Two-electron density-matrix bounds for H₂BGeH₂, (7e, 8o)

The model geometry is planar C2v, with these bond lengths in Å: B–Ge 1.98; B–H1, B–H2 1.20; Ge–H3, Ge–H4 1.54. Angles: H1–B–Ge 119°, H3–Ge–B 125°. H is the Coulomb Hamiltonian of 7 electrons in the 8 natural orbitals of a ²B₁ CASSCF/def2-SVP solution, with 17 inner orbitals (9 a₁, 1 a₂, 3 b₁, 4 b₂) kept full. This finite model is defined by its integrals in double precision, and its lower bounds say nothing about the continuum.

Orbitals (C2v labels; main atomic weights):
1 (a₁): σ(B–Ge, Ge–H); Ge 4s 57%, H3/H4 1s 24%
2 (b₂): σ(Ge–H); H3/H4 1s 58%, Ge 4p 41%
3 (a₁): σ(B–Ge); Ge 4p 45%, H3/H4 1s 24%, B 2p 21%
4 (b₁): π(B–Ge); Ge 4p 77%, B 2p 22%
5 (a₁): σ*(B–Ge, Ge–H); Ge 4s 40%, H3/H4 1s 36%
6 (b₂): σ*(Ge–H); Ge 4p 55%, H3/H4 1s 40%
7 (a₁): σ*(B–Ge); Ge 4p 48%, B 2p 14%, non-valence 12%
8 (b₁): π*(B–Ge); B 2p 53%, Ge 4p 18%, non-valence 29%

The determinant Φ with occupations |22210000⟩ and unpaired spins up lies at −2102.0328 hartree. E is H's lowest doublet eigenvalue, in millihartree (mEh) from there, and −E will be called the correlation energy. How closely does each positivity condition bound E, and what does it forbid?

Energy bounds are rounded outwards (lower ones down, upper ones up). The gaps and percentages that follow come from the printed numbers, and are rounded down where marked ≥.

⟨H⟩ is linear in the one- and two-electron density matrices (the moments), so its minimum under conditions that every state obeys is a lower bound, here certified in interval arithmetic. The minimizing moments are called the optimum. With annihilators a, occupations n = a†a and their total N, ⟨B†B⟩ ≥ 0 for any linear combination B of monomials aa (D), a†a† (Q) or a†a (G). For aaa (T1) or a†aa (T2), the three-electron terms cancel in ⟨B†B + BB†⟩ ≥ 0. With S_z = S = 1/2, the sum rules are ⟨X(N↑ − 4)⟩ = ⟨X(N↓ − 3)⟩ = ⟨XS₊⟩ = 0 for X = 1 or a†a. They fix 6 ↑↑, 12 ↑↓ and 3 ↓↓ electron pairs, and 6, 20 and 10 hole pairs. The 876 distinct moments fill blocks of these sizes.
operators | A₁ | A₂ | B₁ | B₂
D, Q, ΔS_z = 0 | 24 | 8 | 16 | 16
D, Q, ΔS_z = ±1 | 8 | 4 | 8 | 8
G, ΔS_z = 0 | 48 | 16 | 32 | 32
G, ΔS_z = ±1 | 24 | 8 | 16 | 16
T1, ΔS_z = ±1/2 | 64 | 48 | 56 | 56
T1, ΔS_z = ±3/2 | 12 | 16 | 14 | 14
T2, ΔS_z = ±1/2 | 224 | 144 | 184 | 184
T2, ΔS_z = ±3/2 | 64 | 48 | 56 | 56

H couples Φ by V = 85 mEh to a function with occupations |21111100⟩ that lies Δ = 1327 above it, so those two alone reach about Δ/2 − √(V² + Δ²/4) = −5.4. Full CI (588 ²B₁ functions) gives a state Ψ with the leading weights |22210000⟩ 0.953, |21111100⟩ 0.0051, |20212000⟩ 0.0041, |11211100⟩ 0.0036, |22012000⟩ 0.0034, |22101001⟩ 0.0032 and occupations 1.982, 1.970, 1.965, 0.995, 0.039, 0.020, 0.016, 0.014. Ψ proves E ≤ −53.8601 and is numerically exact, so a lower bound's gap to that is its own slack. Among cheaper upper bounds, CISD (78 functions) gives −51.97, CISDT (248 functions) gives −52.79 and CISDTQ (460 functions) gives −53.8442, with excitations counted by orbital occupations.

In the ladder, Pauli caps each spin orbital at one electron. An eigenvalue is the least value of a condition's mean square over B with coefficients of norm 1, and the last column has those below −10⁻⁵ of the next two conditions, at each optimum.
conditions | E ≥ | gap | gap over −E | seconds | eigenvalues
D | −2052 | 1998.1399 | 3710% | 0.4 | Q −2.4, G −8.5
D+Pauli | −1427 | 1373.1399 | 2549% | 0.4 | Q −1.0, G −3.3
DQ | −164.0 | 110.1399 | 204% | 0.4 | G −0.39, T1 −0.17
DG | −69.43 | 15.5699 | 29% | 0.6 | Q −0.016, T1 −0.018
DQG | −66.54 | 12.6799 | 24% | 0.6 | T1 −0.010, T2 −0.018
DQG+T1 | −57.20 | 3.3399 | 6.2% | 1.0 | T2 −0.0031
DQG+T2 | −54.0328 | 0.1727 | 0.32% | 7.5 | T1 −0.00003
DQG+T1+T2 | −54.0323 | 0.1722 | 0.32% | 9.2 | –

D alone lets orbital 3 [σ(B–Ge)] hold 3.36 electrons, and Pauli closes 31% of the D gap.

The D+Pauli optimum violates Q, for example on orbitals 1 [σ(B–Ge, Ge–H)], 2 [σ(Ge–H)] and 3 [σ(B–Ge)]. Take B₁ = a†₂↑a†₃↑ and B₂ = a†₁↑a†₂↑.
rounded mean of | Ψ | D+Pauli
B₁†B₁ = (1−n₂↑)(1−n₃↑) = 1 − n₂↑ − n₃↑ + n₂↑n₃↑ | 0.000 | 0.304
B₂†B₂ = (1−n₁↑)(1−n₂↑) = 1 − n₁↑ − n₂↑ + n₁↑n₂↑ | 0.000 | 0.194
B₁†B₂ = (1 − n₂↑)a†₁↑a₃↑ | 0.000 | −0.931
In the last column the cross term's size exceeds the Cauchy–Schwarz limit √(0.304×0.194) = 0.243. For B = B₁ + B₂, ⟨B†B⟩ = 0.304 + 0.194 − 2×0.931 = −1.364, against 0.000 in Ψ. In all, Q closes 92% of the D+Pauli gap. Imposing this 2×2 block alone gives E ≥ −1411, or 1.3% of the gain from Q. All of Q on these 3 orbitals gives E ≥ −815, or 48% of that gain.

The DQ optimum violates G, for example on orbitals 3 [σ(B–Ge)] and 4 [π(B–Ge)]. For B = a†₄↑a₃↑, B†B = n₃↑(1−n₄↑) = n₃↑ − n₃↑n₄↑ has the mean 0.007 in Ψ, but −0.027 in that optimum. In all, G closes 88% of the DQ gap. Imposing this inequality alone gives E ≥ −163.4, or 0.6% of the gain from G. All of G on these 2 orbitals gives E ≥ −163.3, or 0.7% of that gain.

The DG optimum violates Q, for example on orbitals 2 [σ(Ge–H)], 3 [σ(B–Ge)], 5 [σ*(B–Ge, Ge–H)] and 6 [σ*(Ge–H)]. Take B₁ = a†₆↑a†₆↓, B₂ = a†₅↑a†₅↓, B₃ = a†₂↑a†₂↓ and B₄ = a†₃↑a†₃↓.
rounded mean of | Ψ | DG
B₁†B₁ = (1−n₆↑)(1−n₆↓) = 1 − n₆↑ − n₆↓ + n₆↑n₆↓ | 0.9840 | 0.9816
B₂†B₂ = (1−n₅↑)(1−n₅↓) = 1 − n₅↑ − n₅↓ + n₅↑n₅↓ | 0.9697 | 0.9679
B₃†B₃ = (1−n₂↑)(1−n₂↓) = 1 − n₂↑ − n₂↓ + n₂↑n₂↓ | 0.0093 | 0.0106
B₄†B₄ = (1−n₃↑)(1−n₃↓) = 1 − n₃↑ − n₃↓ + n₃↑n₃↓ | 0.0085 | 0.0070
B₁†B₂ = a₆↓a₆↑a†₅↑a†₅↓ = a†₅↑a†₅↓a₆↓a₆↑ | 0.0056 | 0.0065
B₁†B₃ = a₆↓a₆↑a†₂↑a†₂↓ = a†₂↑a†₂↓a₆↓a₆↑ | −0.0566 | −0.0619
B₁†B₄ = a₆↓a₆↑a†₃↑a†₃↓ = a†₃↑a†₃↓a₆↓a₆↑ | −0.0219 | −0.0237
B₂†B₃ = a₅↓a₅↑a†₂↑a†₂↓ = a†₂↑a†₂↓a₅↓a₅↑ | −0.0632 | −0.0668
B₂†B₄ = a₅↓a₅↑a†₃↑a†₃↓ = a†₃↑a†₃↓a₅↓a₅↑ | −0.0573 | −0.0669
B₃†B₄ = a₂↓a₂↑a†₃↑a†₃↓ = a†₃↑a†₃↓a₂↓a₂↑ | 0.0046 | −0.0005
For B = B₁ + B₂ + 7B₃ + 7B₄, the last column gives ⟨B†B⟩ = 0.9816 + 0.9679 + 49×0.0106 + 49×0.0070 + 2×0.0065 − 14×0.0619 − 14×0.0237 − 14×0.0668 − 14×0.0669 − 98×0.0005 = −0.2943, against 0.5019 in Ψ. In all, Q closes 19% of the DG gap. Imposing this 4×4 block alone gives E ≥ −69.40, or 1.0% of the gain from Q. All of Q on these 4 orbitals gives E ≥ −69.40, or 1.0% of that gain.

The DQG optimum violates T1, for example on orbitals 1 [σ(B–Ge, Ge–H)], 2 [σ(Ge–H)], 3 [σ(B–Ge)] and 5 [σ*(B–Ge, Ge–H)]. Take B₁ = a₂↓a₂↑a₁↓, B₂ = a₃↓a₃↑a₁↓ and B₃ = a₅↓a₅↑a₁↓ (braces are anticommutators).
rounded mean of | Ψ | DQG
{B₁†, B₁} = n₁↓n₂↑n₂↓ + (1−n₁↓)(1−n₂↑)(1−n₂↓) = 1 − n₁↓ − n₂↑ − n₂↓ + n₁↓n₂↑ + n₁↓n₂↓ + n₂↑n₂↓ | 0.970 | 0.978
{B₂†, B₂} = n₁↓n₃↑n₃↓ + (1−n₁↓)(1−n₃↑)(1−n₃↓) | 0.965 | 0.973
{B₃†, B₃} = n₁↓n₅↑n₅↓ + (1−n₁↓)(1−n₅↑)(1−n₅↓) | 0.011 | 0.007
{B₁†, B₂} = [n₁↓ + (1−n₁↓)]a†₂↑a†₂↓a₃↓a₃↑ = a†₂↑a†₂↓a₃↓a₃↑ | 0.005 | 0.006
{B₁†, B₃} = [n₁↓ + (1−n₁↓)]a†₂↑a†₂↓a₅↓a₅↑ = a†₂↑a†₂↓a₅↓a₅↑ | −0.063 | −0.075
{B₂†, B₃} = [n₁↓ + (1−n₁↓)]a†₃↑a†₃↓a₅↓a₅↑ = a†₃↑a†₃↓a₅↓a₅↑ | −0.057 | −0.073
For B = B₁ + B₂ + 10B₃, the last column gives ⟨B†B + BB†⟩ = 0.978 + 0.973 + 100×0.007 + 2×0.006 − 20×0.075 − 20×0.073 = −0.297, against 0.645 in Ψ. In all, T1 closes 74% of the DQG gap. Imposing this 3×3 block alone gives E ≥ −66.45, or 1.0% of the gain from T1. All of T1 on these 4 orbitals gives E ≥ −66.44, or 1.1% of that gain.

The DQG optimum violates T2, for example on orbitals 1 [σ(B–Ge, Ge–H)], 4 [π(B–Ge)], 5 [σ*(B–Ge, Ge–H)] and 8 [π*(B–Ge)]. Take B₁ = a†₁↓a₈↑a₅↑ and B₂ = a†₄↓a₈↑a₄↑.
rounded mean of | Ψ | DQG
{B₁†, B₁} = (1−n₁↓)n₅↑n₈↑ + n₁↓(1−n₅↑)(1−n₈↑) = n₁↓ − n₁↓n₅↑ − n₁↓n₈↑ + n₅↑n₈↑ | 0.9665 | 0.9749
{B₂†, B₂} = n₄↑(1−n₄↓)n₈↑ + (1−n₄↑)n₄↓(1−n₈↑) | 0.0046 | 0.0010
{B₁†, B₂} = −[n₈↑ + (1−n₈↑)]a†₄↓a†₅↑a₄↑a₁↓ = −a†₄↓a†₅↑a₄↑a₁↓ | −0.0424 | −0.0588
In the last column the cross term's size exceeds the Cauchy–Schwarz limit √(0.9749×0.0010) = 0.0312. For B = B₁ + 11B₂, ⟨B†B + BB†⟩ = 0.9749 + 121×0.0010 − 22×0.0588 = −0.1977, against 0.5903 in Ψ. In all, T2 closes 99% of the DQG gap. Imposing this 2×2 block alone gives E ≥ −66.49, or 0.4% of the gain from T2. All of T2 on these 4 orbitals gives E ≥ −66.00, or 4.3% of that gain.

T2 closes 95% of the DQG+T1 gap. Its eigenvalue −0.0031 at that optimum belongs to B = 0.30 a†₁↓a₃↓a₃↑ + 0.27 a†₁↓a₂↓a₂↑ − 0.26 n₈↑a₃↑ + 0.23 a†₄↓a₅↓a₄↑ − 0.22 a†₅↑a₆↑a₂↑ + …

The optima's moments, here and above, are uncertified. In this selection, n with no arrow counts both spins, and S is an orbital's spin.
rounded mean of | Ψ | DQG+T1+T2 | DQG+T1 | DQG | DQ
n₁ | 1.982 | 1.982 | 1.980 | 1.972 | 1.884
n₂ | 1.970 | 1.970 | 1.965 | 1.963 | 1.818
n₃ | 1.965 | 1.965 | 1.962 | 1.959 | 1.780
n₄ | 0.995 | 0.995 | 0.996 | 0.996 | 1.106
n₅ | 0.039 | 0.039 | 0.041 | 0.043 | 0.151
n₆ | 0.020 | 0.021 | 0.022 | 0.026 | 0.066
n₇ | 0.016 | 0.016 | 0.017 | 0.022 | 0.077
n₈ | 0.014 | 0.014 | 0.017 | 0.020 | 0.118
a†₅↑a†₅↓a₂↓a₂↑ | −0.063 | −0.063 | −0.064 | −0.075 | −0.124
a†₅↑a†₅↓a₃↓a₃↑ | −0.057 | −0.057 | −0.058 | −0.073 | −0.160
a†₆↑a†₆↓a₂↓a₂↑ | −0.057 | −0.057 | −0.058 | −0.061 | −0.131
S₅·S₆ | −0.007 | −0.007 | −0.006 | −0.006 | −0.006
S₂·S₃ | −0.005 | −0.005 | −0.004 | −0.004 | −0.015

So −54.0323 ≤ E ≤ −53.8601. CISD provably holds at least 51.97/66.54 ≥ 78.1% of the correlation energy by DQG, and 51.97/54.0323 ≥ 96.1% by DQG+T1+T2.